Two unequal rooms joined by three doors

The hard box 0 < x < 10, 0 < y < 6 has a thin hard wall at x = 7, open for 0 < y < 1, 2 < y < 3 and 5 < y < 6. Bound the lowest levels of the continuum −∇².

Bounds, including those on the lowest level's shift, are rounded outwards (lower ones down, upper ones up). Gaps, percentages and the shift come from the printed numbers.

Without the wall, the first levels are 17π²/450 = 0.3729 and 61π²/900 = 0.6689. With the doors shut, the first is 85π²/1764 = 0.4755762. At energy E, the mode sin qy with q = mπ/6 has κ = √(q² − E), and with unit value at the wall and zero at both ends, its slope drops there by D = κ(coth 7κ + coth 3κ).

Weinstein's method lowers the levels by relaxing ψ = 0 on the wall to the single condition ∫gψ dy = 0. Take g = 5 on (1, 1.25), 4 on (1.25, 1.75), 10 on (1.75, 2), 12 on (3, 3.25), 4 on (3.25, 4.75) and 4 on (4.75, 5), so that G = ∫g sin qy dy = [5 cos(q) − cos(5q/4) + 6 cos(7q/4) − 10 cos(2q) + 12 cos(3q) − 8 cos(13q/4) − 4 cos(5q)]/q. At E = 0.47:

m | κ | D | G | G²/D ≤
1 | 0.442543i | −9.9894 | 12.7916 | −16.37
2 | 0.7916 | 1.597 | −0.558 | 0.20
3 | 1.413 | 2.827 | 1.132 | 0.46
4 | 1.979 | 3.958 | 2.503 | 1.59
5 | 2.5266 | 5.053 | −2.947 | 1.72
6 | 3.066 | 6.132 | −3.945 | 2.54
7 | 3.6005 | 7.201 | −3.564 | 1.77
8 | 4.1323 | 8.265 | 3.581 | 1.56
9 | 4.6623 | 9.325 | 3.007 | 0.97
10 | 5.191 | 10.38 | −2.1373 | 0.45

The later terms add at most 3.19, for a total of at most −1.92. A negative total means that the constraint removes the one level below E, so λ₁ ≥ 0.47. From above, let ψ solve −∇²ψ = Eψ in each room. Across the doors it is piecewise linear, with 0 at the ends and 1 at 0.5, 6 at 2.5 and 1 at 5.5. Its transform is F = [4 sin(q/2) − 2 sin(q) − 12 sin(2q) + 24 sin(5q/2) − 12 sin(3q) − 2 sin(5q) + 4 sin(11q/2)]/q². At E = 0.473:

m | κ | D | F | F²D ≤
1 | 0.4459196i | −22.015 | 3.1386 | −216.8
2 | 0.7897 | 1.593 | 1.466 | 3.5
3 | 1.412 | 2.825 | −1.343 | 5.1
4 | 1.9783 | 3.957 | −2.369 | 22.3
5 | 2.526 | 5.052 | 1.507 | 11.5
6 | 3.0654 | 6.131 | 2.432 | 36.3
7 | 3.600 | 7.200 | 1.306 | 12.3
8 | 4.132 | 8.264 | −1.777 | 26.1
9 | 4.662 | 9.324 | −0.870 | 7.1
10 | 5.191 | 10.38 | 0.817 | 7.0

The later terms add at most 56.0, for a total of at most −29.6. This has the sign of ∫|∇ψ|² − Eψ², so λ₁ ≤ 0.473. With several functions of each kind the sums become matrices, whose negative eigenvalues count the levels. The first row below starts afresh, with a constant g on each piece of wall and a single hat function in each door, and later rows subdivide these, most finely near the wall's tips.

functions g, ψ | λ₁ | λ₂ | λ₃ | λ₄ | λ₁'s gap/shift | time
2, 3 | 0.4686 to 0.4726 | 1.039 to 1.066 | 1.270 to 1.296 | 1.303 to 1.333 | 93% | 90 ms
10, 7 | 0.4707 to 0.4719 | 1.055 to 1.063 | 1.291 to 1.295 | 1.314 to 1.325 | 28% | 0.1 s
18, 17 | 0.47113 to 0.47141 | 1.058 to 1.060 | 1.292 to 1.294 | 1.317 to 1.321 | 6.5% | 0.2 s
38, 41 | 0.471252 to 0.471274 | 1.058 to 1.059 | 1.292 to 1.294 | 1.318 to 1.319 | 0.51% | 0.4 s

The shift of λ₁ from the shut room is 0.004302 to 0.004325, and the table divides by the first. That is 4.2% of what removing the wall would give, with 50% of it open.